The electric field gradient at O in HOMg from density matrices under an energy cap

HOMg is linear, in the order H–O–Mg along z. It has O–H = 0.96 Å and O–Mg = 1.78 Å. Ĥ is the Coulomb Hamiltonian of 7 electrons (14 more are frozen) in 8 orbitals: 6σ² 2π⁴ 7σ¹ of Hartree–Fock (ROHF) in cc-pVDZ, and the 4 virtual combinations closest to the ANO-RCC-MB space. Its rounded integrals define a finite-basis problem, not the continuum one. Energies are in mEh, with totals counted from E(ROHF) = −275.079 Eh. The spin-averaged Fock levels are 6σ −602 (75% on O), 2π −420 (96% on O), 7σ −115 (99% on Mg), 3π 115 (96% on Mg), 8σ 250 (83% on Mg) and 9σ 681 (62% on H). Percentages are uncertified weights of orbitals on atoms and, below, of vectors in excitations i → a of the ROHF determinant (only the largest are listed).

ψ is the lowest of 616 ²A₁ states (in C₂v), and A is the electric field gradient at O, Σq(3z² − r²)/r⁵ over all other charges q, about that nucleus (in a.u.). Operators are projected on these states. Enclose ⟨A⟩ in ψ by semidefinite programs over the 352 elements of the spin-averaged one- and two-electron density matrices, given the electron number N, the spin S and an upper bound U on the energy. Only the mean of S² is imposed, which is weaker than working in the state of largest S_z. Bounds are rounded outwards. Widths are taken from the printed bounds; other table entries, intermediate steps and diagnostics use unrounded values.

The one-electron matrix of A has the rounded eigenvalues −5.13, −0.13, −0.01, −0.004 (×2), 0.004, 1.64 (×2), and the nuclei and frozen electrons add 0.24. Filling the unrounded ones from either end with 4 up spins and 3 down spins gives A₋ = −10.4 ≤ A ≤ A₊ = 6.9. Shell by shell, ROHF gives 0.243 (nuclei and frozen electrons) − 2×2.239 (6σ) + 4×1.464 (2π) − 0.034 (7σ) ≈ 1.59. Every state has ⟨O†O⟩ ≥ 0 for O ~ aa (D), a†a† (Q) and a†a (G), and ⟨O†O + OO†⟩ ≥ 0 for aaa (T1) and a†aa (T2). For O ~ a†a that keep its spin and spatial symmetry, the eigenstate ψ also obeys 8 Brillouin equations ⟨[Ĥ, O]⟩ = 0 (B) and, being the lowest, stability, ⟨[O†, [Ĥ, O]]⟩ ≥ 0 (St). So ⟨A⟩ lies between the extremes of A over all density matrices that pass these tests and have ⟨Ĥ⟩ ≤ U; no gap is needed. With U = −26.26, from full CI, verified dual solutions give these intervals, whose widths are in units of 0.172, the distance from ROHF's 1.587 to the uncertified true 1.415:
conditions | largest block | seconds | energy ≥ | ⟨A⟩ | width
D and occupations ≤ 2 | 16 | 0.46 | −1213 | [−9.4, 6.8] | 94
DQ | 16 | 0.47 | −367 | [−5.3, 3.6] | 52
DQG | 24 | 1.3 | −32.2 | [0.7, 2.1] | 8.1
DQG + B | 24 | 1.2 | −32.2 | [1.10, 1.60] | 2.9
DQG + T1 + T2 | 160 | 25 | −27.16 | [1.14, 1.66] | 3.0
DQG + T1 + T2 + B | 160 | 23 | −27.16 | [1.31, 1.50] | 1.1

B removes 64% of the DQG width. It cannot raise the energy bound, since the relaxed set is closed under orbital rotations. T1 and T2 take the distance from that bound to U from 5.94 to 0.9, for which a square-root law predicts a width of 1.4×√(0.9/5.94) ≈ 0.54; it is 0.52. Keeping occupations between 0 and 2, DQG + B gives [0.6, 2.0] without D, [0.77, 1.64] without Q and [−4.2, 2.6] without G.

On states of this N and S, with the squares O†O sorted by O's spin, the DQG certificates read, with rounded multipliers, A − 0.7 ⪰ 0.0580(U − Ĥ) + squares, whose mean in ψ includes 67% from singlet G, 15% from triplet G and 9.0% from singlet D; and 2.1 − A ⪰ 0.0534(U − Ĥ) + squares, whose mean in ψ includes 70% from singlet G, 11% from triplet G and 9.1% from singlet D. DQG's extreme one-electron density matrices (uncertified) differ most in:
element | of A | at the minimum | in ψ | at the maximum
6σ–9σ | 2.43 | −0.094 | −0.002 | 0.088
2π–3π | 0.51 | −0.134 | −0.058 | 0.009
6σ–8σ | 0.37 | −0.025 | −0.003 | 0.026
6σ–7σ | 0.24 | 0.002 | 0.005 | 0.035
The minimum has |⟨[Ĥ, O]⟩| = 170 for the rotation of 6σ into 9σ, and a violated doublet T2 condition, led by a†(8σ) a(9σ) a(6σ). The maximum has |⟨[Ĥ, O]⟩| = 170 for the rotation of 6σ into 9σ, and a violated doublet T2 condition, led by a†(9σ) a(9σ) a(6σ).

Looser caps give these intervals, beside the extremes over genuine states under the same cap:
cap U | all ²A₁ states (uncertified) | DQG | DQG + B | DQG + B + St
none | – | [−10.4, 6.9] | [−10.3, 6.8] | [−10.0, 6.8]
0 (ROHF) | [−0.02, 2.7] | [−0.3, 2.9] | [0.6, 1.9] | [0.6, 1.9]
−25.0 (CISD) | [1.11, 1.72] | [0.6, 2.1] | [1.07, 1.62] | [1.07, 1.62]
−26.26 (full CI) | [1.390, 1.440] | [0.7, 2.1] | [1.10, 1.60] | [1.10, 1.60]

Under the ROHF cap, DQG + B gives a narrower interval than perfect knowledge of which density matrices belong to states would. The ROHF value, 1.587, is first excluded by DQG + T1 + T2 + B, and that proves that correlation in this space lowers ⟨A⟩ by 0.08 to 0.28 a.u. ⟨A⟩ is positive, as DQG is the first to prove.